Sturm sequences for a spin 3 with anisotropy in a tilted field

A spin 3 has H = D(Sᶻ)² + bSᶻ − 2hSˣ. Enclose the two lowest levels E₀ and E₁ for
  (a) D = 3, b = 8, h = 1
  (b) D = 1, b = 4, h = 1
  (c) D = 1, b = −3, h = 3
  (d) D = 1, b = −6, h = 1

Bounds are rounded outwards (lower ones down, upper ones up), and square roots are rounded up. Percentages come from the rounded numbers as printed, and are rounded up.

(a) In the states with Sᶻ = k − 3, for k = 0 to 6, H is tridiagonal, and the squared element from k to k + 1 is cₖ = h²(k + 1)(6 − k). The diagonal is d = (3, −4, −5, 0, 11, 28, 51), and c = (6, 10, 12, 12, 10, 6). With √c ≤ (2.5, 3.2, 3.5, 3.5, 3.2, 2.5), Gershgorin gives E₀ ≥ −11.7. Gaussian elimination writes H − E as a sum of squares, weighted by the pivots q₀ = d₀ − E and qₖ₊₁ = dₖ₊₁ − E − cₖ/qₖ. By Sylvester's law of inertia, as many are negative as there are levels below E. They are exact fractions, shown rounded:
E | pivots (rounded) | levels below E
−8.8 | 11.80, 4.29, 1.47, 0.64, 0.93, 25.99, 59.57 | 0
−8.7 | 11.70, 4.19, 1.31, −0.45, 46.48, 36.48, 59.54 | 1
−3.4 | 6.40, −1.54, 4.90, 0.95, 1.81, 25.87, 54.17 | 1
−3.3 | 6.30, −1.65, 4.35, 0.54, −7.82, 32.58, 54.12 | 2
So −8.8 < E₀ < −8.7 and −3.4 < E₁ < −3.3. E₁ − E₀ is 5.4 to within 1.9%.

(b) The diagonal is d = (−3, −4, −3, 0, 5, 12, 21), and c = (6, 10, 12, 12, 10, 6). With √c ≤ (2.5, 3.2, 3.5, 3.5, 3.2, 2.5), Gershgorin gives E₀ ≥ −9.7.
E | pivots (rounded) | levels below E
−8.1 | 5.10, 2.92, 1.68, 0.95, 0.53, 1.35, 24.67 | 0
−8 | 5.00, 2.80, 1.43, −0.40, 43.00, 19.77, 28.70 | 1
−4.4 | 1.40, −3.89, 3.97, 1.38, 0.70, 2.20, 22.68 | 1
−4.3 | 1.30, −4.32, 3.62, 0.98, −2.91, 19.73, 25.00 | 2
So −8.1 < E₀ < −8 and −4.4 < E₁ < −4.3. E₁ − E₀ is 3.7 to within 2.8%.

(c) The diagonal is d = (18, 10, 4, 0, −2, −2, 0), and c = (54, 90, 108, 108, 90, 54). With √c ≤ (7.4, 9.5, 10.4, 10.4, 9.5, 7.4), Gershgorin gives E₀ ≥ −21.9.
E | pivots (rounded) | levels below E
−18 | 36.00, 26.50, 18.60, 12.19, 7.14, 3.40, 2.12 | 0
−17.9 | 35.90, 26.40, 18.49, 12.06, 6.94, 2.94, −0.47 | 1
−9.7 | 27.70, 17.75, 8.63, −2.81, 46.07, 5.75, 0.30 | 1
−9.6 | 27.60, 17.64, 8.50, −3.11, 42.36, 5.48, −0.26 | 2
So −18 < E₀ < −17.9 and −9.7 < E₁ < −9.6. E₁ − E₀ is 8.3 to within 1.3%.

(d) The diagonal is d = (27, 16, 7, 0, −5, −8, −9), and c = (6, 10, 12, 12, 10, 6). With √c ≤ (2.5, 3.2, 3.5, 3.5, 3.2, 2.5), Gershgorin gives E₀ ≥ −13.7.
E | pivots (rounded) | levels below E
−11.9 | 38.90, 27.75, 18.54, 11.25, 5.83, 2.19, 0.15 | 0
−11.8 | 38.80, 27.65, 18.44, 11.15, 5.72, 2.05, −0.12 | 1
−8.2 | 35.20, 24.03, 14.78, 7.39, 1.58, −6.15, 0.18 | 1
−8.1 | 35.10, 23.93, 14.68, 7.28, 1.45, −6.79, −0.02 | 2
So −11.9 < E₀ < −11.8 and −8.2 < E₁ < −8.1. E₁ − E₀ is 3.7 to within 2.8%.